Frustrating spins 1 on a 7-site fragment of the body-centred cubic lattice

All 7 sites have spin s = 1. H = Σ J Sᵢ·Sⱼ over 10 bonds:
J = 4 on 1–2, 1–3, 2–5, 3–5, 4–6, 6–7
J = −1 on 2–6, 3–6
J = x on 1–4, 5–7
As x rises from 0, bound the first point x* at which the ground state's total spin changes.

Bounds are rounded outwards (lower ones down, upper ones up), and the intercepts and slopes of the states' lines are rounded up.

Write H = A + xB. For x ≤ 0, Lieb–Mattis applies to the sublattices {1,4,5,7} and {2,3,6}, of spins 4×1 = 4 and 3×1 = 3, so S = 1. Let E be the lowest energy with S = 1, and F that of the other 7 sectors. Certified diagonalization (<0.1 s) gives, at x = 0:
S | multiplets | energy ≥ | slope ⟨B⟩ ≤
0 | 36 | −32.684 | −0.573
1 | 91 | −36.455 | 0.853
2 | 105 | −32.355 | 1.044
3 | 84 | −25.389 | 1.379
4 | 49 | −16.947 | 1.334
The 3 sectors left out have energy ≥ −5.886.

Split B into solvable pieces:
  S₁·S₄ ≥ −1×(1 + 1) = −2; likewise S₅·S₇
So B ≥ −2×2 = −4. By Weyl, F ≥ −32.684 − 4x while E's state at x = 0 gives E ≤ −36.454 + 0.853x, so x* ≥ 3.77/4.853 ≥ 0.776.

E and F are concave, so they lie above their chords and below their states' lines ⟨A⟩ + x⟨B⟩. The spin holds while one of E's lines is under F's chords, and has changed once one of F's lines is under E's chords.
x = 2: E ≥ −37.2 with line −34.179 − 1.509x, and F ≥ −34.065 (S = 0) with line −32.422 − 0.821x.
  [0, 2] is safe: at worst, where two of E's lines meet at 2.275/2.362, −35.632 < −33.350.

So S = 1 for every x up to 2, and x* is larger, if it exists. Classical spins start to cant near 0.727. Further diagonalization finds a ground state with S = 1 at x = 3, 5 and 10.